15 strictly correlated electrons in an exponential dot with an exponential core

In the continuous plane, 15 electrons have a density ρ that is the sum of a part ∝ exp(−2r), holding 6, and a part ∝ exp(−2r/3), holding 9. Pairs at distance d repel with w = 1/d. V is the least mean repulsion of any plan, a joint distribution of the 15 positions with density ρ.

Bounds on V and on integrals are rounded outwards (lower ones down, upper ones up), and percentages come from the printed numbers unless stated otherwise. The tangent's constant term is rounded down.

For a closed-form bound, project each position stereographically to a unit vector X in three dimensions, with r = 1.1 on the equator. Then 1/d = cc′/|X − X′| for c² = 2.2/(1.21 + r²). By its tangent in |X − X′|² near 1.45², 1/|X − X′| is at least 0.7064 + 0.328 X·X′. The pair sums are squares of Σc and ΣcX less self-terms, and a mean square is at least the squared mean. With ∫ρc ≥ 11.60, ∫ρc² ≤ 10.85 and |∫ρcX| ≥ 0.77, this gives V ≥ ½[0.7064(11.60² − 10.85) + 0.328(0.77² − 10.85)] ≥ 42.0.

Upper bounds. The mean number N(r) within r is 1, 2, … at r = 0.322, 0.502, 0.671, 0.843, 1.03, 1.23, 1.45, 1.72, 2.03, 2.40, 2.87, 3.47, 4.29, 5.64. Cut ρ into 1500 thin annuli of equal weight, deal them into 100 equally likely configurations, optimize each one's angles and rotate it at random. Placing electrons at N(r) = t, 1 + t, 2 + t, … for 0 < t < 1 gives V ≤ 47.076, the zigzag t, 2 − t, 2 + t, 4 − t, 4 + t, … gives 46.909, and annealing the deal gives 46.869 (7 s).

Lower bounds. Suppose w ≥ g = u(r) + u(r′) + Σ_{l≤L} K_l(r, r′) cos lθ at all radii and mutual angles θ, where each kernel K_l is positive semidefinite. Summed over all pairs and self-pairs, its term is a sum of squared multipole moments, which average at least those of ρ (zero for l > 0). So V ≥ 14∫ρu + ½∬ρρK₀ − ½Σ∫ρK_l(r, r). A semidefinite program finds g in 20 radial splines, and interval arithmetic checks it everywhere, lowering it slightly where needed. Gaps to the best plan are relative to its repulsion:
L | unknowns | V ≥ | gap | time | g at r = r′ = 1.6
0 | 210 | 35.796 | 24% | 6 s | 0.312
1 | 420 | 43.797 | 6.6% | 9 s | 0.439 + 0.177 cos θ
2 | 630 | 46.035 | 1.8% | 9 s | 0.509 + 0.272 cos θ + 0.076 cos 2θ
3 | 840 | 46.682 | 0.40% | 13 s | 0.549 + 0.329 cos θ + 0.118 cos 2θ + 0.031 cos 3θ
4 | 1050 | 46.820 | 0.10% | 19 s | 0.571 + 0.365 cos θ + 0.145 cos 2θ + 0.050 cos 3θ + 0.012 cos 4θ
6 | 1470 | 46.833 | 0.077% | 24 s | 0.578 + 0.377 cos θ + 0.155 cos 2θ + 0.058 cos 3θ + 0.017 cos 4θ + 0.003 cos 5θ
8 | 1890 | 46.836 | 0.070% | 29 s | 0.578 + 0.377 cos θ + 0.154 cos 2θ + 0.058 cos 3θ + 0.017 cos 4θ + 0.003 cos 5θ
Terms of g under 0.0005 in size are left out.

So 46.836 ≤ V ≤ 46.869. What follows is uncertified. In the best plan, multipole fluctuations account for 2% of the unrounded gap (l = 0), 5% (l = 1), 5% (l = 2), 9% (l = 3), 6% (l = 4), 3% (l = 5) and 3% (l = 6). The rest is any other l, w − g on the plan's pairs, and discretization.

The bound's derivative approximates the Kantorovich potential v = δV/δρ; a trap −v would balance the repulsion. The last three columns are averages over the best plan, for an electron at r and for the count within r:
r | N(r) | ρ | v − v(8.6) | r² × outward force | distance to nearest neighbour | count's variance
0.13 | 0.20 | 3.5 | 10.4 | 0.03 | 0.64 | 0.2
0.24 | 0.61 | 2.9 | 10.2 | 0.19 | 0.61 | 0.2
0.52 | 2.10 | 1.8 | 9.07 | 1.18 | 0.64 | 0.5
0.78 | 3.64 | 1.2 | 7.95 | 2.54 | 0.75 | 0.4
1.1 | 5.38 | 0.73 | 6.70 | 4.26 | 0.92 | 0.3
1.4 | 6.77 | 0.48 | 5.73 | 5.77 | 1.1 | 0.5
1.8 | 8.28 | 0.30 | 4.68 | 7.47 | 1.3 | 0.4
2.3 | 9.74 | 0.18 | 3.69 | 9.10 | 1.5 | 0.5
3.1 | 11.42 | 0.088 | 2.57 | 10.93 | 2.0 | 0.3
4.2 | 12.91 | 0.040 | 1.60 | 12.23 | 2.8 | 0.4
6.6 | 14.40 | 0.0078 | 0.480 | 13.42 | 4.9 | 0.2
8.6 | 14.80 | 0.0021 | 0 | 13.81 | 6.7 | 0.2

How closely the rounded series for g follow w at r = r′ = 1.6 (rounded and not yet lowered, they can slightly exceed it):
θ | w | L = 1 | L = 2 | L = 4 | L = 8
15° | 2.394 | 0.610 | 0.838 | 1.090 | 1.126
30° | 1.207 | 0.592 | 0.783 | 0.954 | 0.970
45° | 0.817 | 0.564 | 0.701 | 0.782 | 0.784
60° | 0.625 | 0.528 | 0.607 | 0.625 | 0.625
75° | 0.513 | 0.485 | 0.514 | 0.511 | 0.513
90° | 0.442 | 0.439 | 0.433 | 0.438 | 0.441
105° | 0.394 | 0.393 | 0.373 | 0.392 | 0.394
120° | 0.361 | 0.351 | 0.335 | 0.360 | 0.361
150° | 0.324 | 0.286 | 0.311 | 0.321 | 0.323
180° | 0.312 | 0.262 | 0.313 | 0.313 | 0.311

Each program's dual is a relaxed pair distribution. In any plan 15 + 2⟨Σ_{i<j} cos lθ⟩ is a mean square, but these distributions need to keep it nonnegative only for l ≤ L:
l | L = 1 | L = 2 | L = 4 | L = 8 | plan
1 | 0.6 | 0.1 | 0.4 | 0.4 | 0.2
2 | −182 | 2.1 | 0.7 | 0.5 | 0.3
3 | 54 | −154 | 4 | 5 | 3
4 | 189 | 75 | 7 | 5 | 2.5
5 | −43 | 14 | −47 | 12 | 3
6 | −127 | 134 | 84 | 57 | 116